Ground-state bootstrap of coupled anharmonic modes

On the whole of ℝ³, with ħ = 1, H = ½(p_x² + p_y² + p_z²) + V and
  V = −x² + 0.25x⁴ + 0.5y² + y⁴ + 0.5z² + 0.25z⁴ − 0.5x²y² + 0.5x²z².
Bound the ground energy E₀ on both sides.

Bounds, including derived ones, are rounded outwards (lower ones down, upper ones up). Widths, growth factors and percentages come from the printed numbers, and keep two significant digits.

The ground state is invariant under z → −z, y → −y and x → −x. The partial derivatives of V are
  V_x = x³ − xy² + xz² − 2x
  V_y = −x²y + 4y³ + y
  V_z = x²z + z³ + z
Stationarity, ⟨[H, O]⟩ = 0, gives
  O = xp_x: ⟨p_x²⟩ = ⟨x⁴⟩ − ⟨x²y²⟩ + ⟨x²z²⟩ − 2⟨x²⟩
  O = yp_y: ⟨p_y²⟩ = −⟨x²y²⟩ + 4⟨y⁴⟩ + ⟨y²⟩
  O = zp_z: ⟨p_z²⟩ = ⟨x²z²⟩ + ⟨z⁴⟩ + ⟨z²⟩
So E₀ = ⟨ε⟩, with ε = 0.75x⁴ − 1.5x²y² + 1.5x²z² + 3y⁴ + 0.75z⁴ − 2x² + y² + z².

Every state has ⟨O†O⟩ ≥ 0, and the ground state also has ⟨O†[H, O]⟩ ≥ 0, as O cannot lower its energy. For O = ∂_x + W, with a polynomial W, these are ⟨P⟩ ≥ 0 and ⟨N⟩ ≥ 0, where
  P = xV_x + W² − W_x, N = ½V_xx − 2WV_x + 0.5|∇W|², and likewise in the other variables.

From below:
  O = ∂_x + 0.2x: P₁ = x⁴ − x²y² + x²z² − 1.96x² − 0.2
  O = ∂_y + 0.9y: P₂ = −x²y² + 4y⁴ + 1.81y² − 0.9
  O = ∂_z + 1.8z: P₃ = x²z² + z⁴ + 4.24z² − 1.8
  ε − 0.5P₁ − 0.5P₂ − 0.5P₃ = 0.25x⁴ − 0.5x²y² + 0.5x²z² + y⁴ + 0.25z⁴ − 1.02x² + 0.095y² − 1.12z² + 1.45
This equals 0.1 + 0.08x²z² + vᵀGv, where the positive pivots of G's Gaussian elimination show that it is a sum of squares:
  v = (z², y², x², 1), G = [0.25, 0, 0.21, −0.56; 0, 1, −0.25, 0.0475; 0.21, −0.25, 0.25, −0.51; −0.56, 0.0475, −0.51, 1.35], pivots ≈ 0.25, 1.0, 0.011, 0.024
Hence E₀ ≥ 0.1.

From above:
  O = ∂_x + 1.6x: N₄ = −3.2x⁴ + 3.2x²y² − 3.2x²z² + 7.9x² − 0.5y² + 0.5z² + 0.28
  O = ∂_y + 2.8y: N₅ = 5.6x²y² − 22.4y⁴ − 0.5x² + 0.4y² + 4.42
  O = ∂_z + 2z: N₆ = −4x²z² − 4z⁴ + 0.5x² − 2.5z² + 2.5
  −ε − 0.25N₄ − 0.18N₅ − 0.26N₆ = 0.05x⁴ − 0.308x²y² + 0.34x²z² + 1.032y⁴ + 0.29z⁴ − 0.015x² − 0.947y² − 0.475z² − 1.5156
This equals −2 + 0.2x²z² + vᵀGv:
  v = (z², y², x², 1), G = [0.29, 0, 0.07, −0.2375; 0, 1.032, −0.154, −0.4735; 0.07, −0.154, 0.05, −0.0075; −0.2375, −0.4735, −0.0075, 0.4844], pivots ≈ 0.29, 1.0, 0.010, 0.030
Hence E₀ ≤ 2.

Give weight 1 to x, y and z and weight 2 to each momentum. Both conditions, for all O up to a total weight, and stationarity, for products of two such O, form a semidefinite program in the moments. Its least and greatest ⟨H⟩ bound E₀, and its duals are checked exactly. The width between the bounds is relative to the zero-point energy, E₀ − min V ≈ 2.21.

constraints | free moments | lower | upper | width | seconds
⟨V⟩ with position moments only | 9 | −1.0834 | none | — | 0.02
weight 2, without ⟨O†[H, O]⟩ ≥ 0 | 9 | 0.13 | none | — | 0.03
weight 2 (13 operators) | 9 | 0.13 | 1.94 | 0.82 | 0.05
weight 3 (32 operators) | 22 | 1.077 | 1.38 | 0.14 | 0.1
weight 4 (71 operators) | 43 | 1.1297 | 1.220 | 0.041 | 0.4
weight 5 (140 operators) | 81 | 1.131442 | 1.1339 | 0.0011 | 2
weight 6 (259 operators) | 137 | 1.13146973 | 1.1314772 | 3.4×10⁻⁶ | 17

Trial states give E₀ ≤ 1.152 (Hartree product) and E₀ ≤ 1.13147063 (34 oscillator states a variable). The bootstrap's upper bound passes the first at weight 5.

With constraints left out at weight 5, each bound's distance from the opposite end of the best interval, [1.13146973, 1.13147063], grows by the factor in brackets:

restriction | lower | upper
momenta appear in no product | 1.052 (×2800) | 1.56 (×180)
no product of two momenta | 1.1303 (×41) | 1.208 (×31)
no O above weight 2 mixes variables | 1.103 (×990) | 1.27 (×57)
no O above weight 2 mixes three variables | 1.131434 (×1.3) | 1.1359 (×1.8)
⟨O†O⟩ only to weight 4 | 1.13126 (×7.4) | 1.160 (×12)

The same constraints bound other means. The further columns are uncertified.

mean of | certified at weight 5 | a loose optimum at weight 2, without ⟨O†[H, O]⟩ ≥ 0 | Hartree product state
x² | [1.2453, 1.2498] | 2.352 | 1.21
y² | [0.30202, 0.30223] | 0.55 | 0.29
z² | [0.29231, 0.29250] | 0.27 | 0.29
x²y² | [0.4216, 0.4235] | 1.47 | 0.36
y²z² | [0.08691, 0.08694] | 0 within 10⁻⁴ | 0.085
x²z² | [0.32635, 0.32735] | 0 within 10⁻⁴ | 0.35
x⁴ | [2.994, 3.010] | 6.278 | 2.84
p_x² | [0.4085, 0.4144] | 0.11 | 0.41

The loose optimum has ⟨x⁴⟩/⟨x²⟩² = 1.13, while the true ratio is in [1.916, 1.941]. The variance of x is at least 1.245, so the dipole sum rule makes its polarizability at least 4 × 1.245² ≥ 6.200. A Gaussian with variances 0.79, 0.27 and 0.3 gives E₀ ≤ 1.299, above the best upper bound by 7.6% of the zero-point energy.